Lehmann's bounds on four ¹Σ⁺ levels of BeH₂⁴⁺ (line with spacings R and 5R/4, R = 1.25 bohr)

Two electrons move in the continuum around fixed nuclei: Be, H(1) and H(2) lie on a line in that order, with spacings R and 5R/4, where R = 1.25. In atomic units Ĥ = h₁ + h₂ + 1/r₁₂, with h = −∇²/2 − 4/r_Be − 1/r_H(1) − 1/r_H(2). Energies omit the nuclear repulsion, 4/1.25 + 1/1.563 + 4/2.813 ≈ 5.262. The point group is C∞v, of whose rotations about the z axis only multiples of 45° are used to sort the states. In the sector ¹Σ⁺ (totally symmetric), the levels are E₀ ≤ E₁ ≤ …, with each multiplet counted once. Enclose the lowest few together.

Energy bounds are rounded outwards (lower ones and ρ down, upper ones up), and certified gaps are rounded up. Heights above E₀ and their percentages come from the printed bounds.

The states of h below −0.82 are counted by the eigenvalues above 1 of its Birman–Schwinger kernel. Expanding that in 1950 Sturmians, with a bound on the rest, shows that eigenvalue number 32 is at most 0.969, so there are only 31: 11×σ + 6×π + 3×δ + φ. Gaussian orbitals |i⟩ approximate those, and 7×σ + 3×π + δ more allow for correlation. Bounds on their residuals prove h ≥ Σ eᵢ|i⟩⟨i| − 0.82(1 − P), where P projects on all 46. These are the main ones used below, with their radius about the centre of charge, their mean inverse distance from each kind of centre (which shows where they sit) and their e:

orbital | √⟨r²⟩ | ⟨1/r_Be⟩ | ⟨1/r_H(1)⟩ | ⟨1/r_H(2)⟩ | e
1σ | 0.792 | 4.00 | 0.81 | 0.36 | −9.164
2σ | 1.04 | 1.00 | 1.54 | 0.57 | −3.800
3σ | 1.82 | 1.05 | 0.51 | 0.30 | −2.778
4σ | 2.0 | 0.59 | 0.73 | 1.13 | −2.406
5σ | 2.3 | 0.55 | 0.71 | 0.40 | −1.798
6σ | 2.7 | 0.53 | 0.54 | 0.67 | −1.406
7σ | 3.4 | 0.50 | 0.33 | 0.25 | −1.393

Without repulsion a configuration has its bare energy, the sum of its e. A state with an electron outside P is only known to lie above −9.164 − 0.82 = −9.984, a ceiling on every bound from these orbitals. Bazley's projection restores part of the repulsion: by Cauchy–Schwarz, 1/r₁₂ is at least the operator that is (Q r₁₂ Q)⁻¹ on a set Q of configurations and 0 elsewhere, so that replacement lowers every level.

Alone in Q, a configuration is lifted by 1/⟨r₁₂⟩, which is less than its true ⟨1/r₁₂⟩, while the others stay at their bare energies. The lowest few are:

sector | configuration | bare | ⟨r₁₂⟩ | bare + 1/⟨r₁₂⟩ | ⟨1/r₁₂⟩
¹Σ⁺ | (1σ)² | −9.164 − 9.164 = −18.328 | 0.5480 | −16.50 | 2.50
¹Σ⁺ | 1σ 2σ | −9.164 − 3.800 = −12.964 | 1.331 | −12.21 | 1.00
¹Σ⁺ | 1σ 3σ | −9.164 − 2.778 = −11.942 | 1.383 | −11.22 | 1.01
¹Σ⁺ | 1σ 4σ | −9.164 − 2.406 = −11.570 | 2.406 | −11.15 | 0.583
¹Σ⁺ | 1σ 5σ | −9.164 − 1.798 = −10.962 | 2.270 | −10.52 | 0.549
¹Σ⁺ | 1σ 6σ | −9.164 − 1.406 = −10.570 | 2.831 | −10.22 | 0.536
¹Σ⁺ | 1σ 7σ | −9.164 − 1.393 = −10.557 | 2.929 | −10.22 | 0.481

That projection supplies a ρ ≤ Eₙ. Take the lowest n Ritz functions ψ of K correlated Gaussians, with upper bounds λ and residuals r = (Ĥ − λ)ψ. If their matrix of (Ĥ − x)(Ĥ − ρ) has k negative eigenvalues, then at least k levels lie between x and ρ, so Eₙ₋ₖ > x. That is Lehmann's bound. Even with half its kinetic energy, h is certified to stay above −18.5. So with T the electrons' kinetic energy and any s > 0, Ĥ + c ≥ (T + s)/2 for c = 37 + s/2. Dividing the product by Ĥ + c gives a weighted bound, in which (ρ + c)μ takes the place of ‖r‖² when x is near λ, for a certified μ ≥ 2⟨r|(T + s)⁻¹|r⟩. For comparison, "one by one" estimates the gap from applying that to single functions from the top down, each taking as its ρ the better of the result for the level above and Bazley's bound on it.

¹Σ⁺ has 18·19/2 (σ⊗σ) + 9·10/2 (π⊗π) + 4·5/2 (δ⊗δ) + 1·2/2 (φ⊗φ) = 227 configurations. With Q made from the lowest orbitals:

orbitals | size of Q | E₀ ≥ | E₁ ≥ | E₂ ≥ | E₃ ≥ | E₄ ≥
1 | 1 | −16.504 | −12.964 | −11.942 | −11.570 | −10.962
2 | 3 | −16.480 | −12.194 | −11.942 | −11.570 | −10.962
4 | 4 | −16.476 | −12.192 | −11.942 | −11.570 | −10.962
5 | 7 | −16.445 | −12.190 | −11.570 | −11.186 | −10.962
8 | 13 | −16.434 | −12.164 | −11.185 | −11.109 | −10.962
13 | 22 | −16.431 | −12.161 | −11.181 | −11.107 | −10.570
18 | 47 | −16.416 | −12.148 | −11.156 | −11.081 | −10.494
31 | 94 | −16.409 | −12.143 | −11.148 | −11.075 | −10.485
38 | 148 | −16.356 | −12.120 | −11.120 | −11.055 | −10.474
46 | 227 | −16.137 | −12.081 | −11.070 | −11.029 | −10.463

Take n = 4, ρ = −10.463, s = 10 and c = 42. In brackets is each Ritz value's gap to its weighted lower bound, with both rounded outwards:

K | λ₀ | λ₁ | λ₂ | λ₃ | seconds
8 | −15.681 (18.740) | −11.699 (19.901) | −10.742 (11.093) | −10.648 (8.297) | 0.4
16 | −15.944 (3.513) | −11.928 (6.091) | −10.964 (5.526) | −10.900 (4.357) | 0.8
32 | −15.973 (0.174) | −12.040 (1.396) | −11.032 (1.596) | −10.980 (1.277) | 1.8
64 | −15.983 (0.018) | −12.053 (0.120) | −11.047 (0.439) | −11.004 (0.225) | 4.9
128 | −15.9845 (0.0021) | −12.056 (0.013) | −11.049 (0.031) | −11.008 (0.033) | 12
256 | −15.98465 (0.00024) | −12.0565 (0.0015) | −11.0499 (0.0035) | −11.0082 (0.0046) | 43

At K = 256, the certified gaps compare with the estimates from the matrix's diagonal alone:

level | ‖r‖²/(ρ − λ) | unweighted gap | μ(ρ + c)/(ρ − λ) | weighted gap | one by one
E₀ | 2.35/5.52165 ≈ 0.43 | 0.48 | 3.96×10⁻⁵·31.537/5.52165 ≈ 0.00023 | 0.00024 | 0.00030
E₁ | 2.69/1.5935 ≈ 1.7 | 3.8 | 7.19×10⁻⁵·31.537/1.5935 ≈ 0.0014 | 0.0015 | 0.0023
E₂ | 2.32/0.5869 ≈ 4.0 | 3.9 | 6.20×10⁻⁵·31.537/0.5869 ≈ 0.0033 | 0.0035 | 0.052
E₃ | 2.52/0.5452 ≈ 4.6 | 2.8 | 7.79×10⁻⁵·31.537/0.5452 ≈ 0.0045 | 0.0046 | 0.0045

level | leading configurations (uncertified) | best enclosure | height above E₀
E₀ | (1σ)² 98% | [−15.98489, −15.98465] | —
E₁ | 1σ 2σ 93%, 1σ 4σ 5% | [−12.0580, −12.0565] | [3.92665, 3.92839] (±0.022%)
E₂ | 1σ 3σ 76%, 1σ 4σ 13% | [−11.0534, −11.0499] | [4.93125, 4.93499] (±0.038%)
E₃ | 1σ 4σ 75%, 1σ 3σ 14% | [−11.0128, −11.0082] | [4.97185, 4.97669] (±0.049%)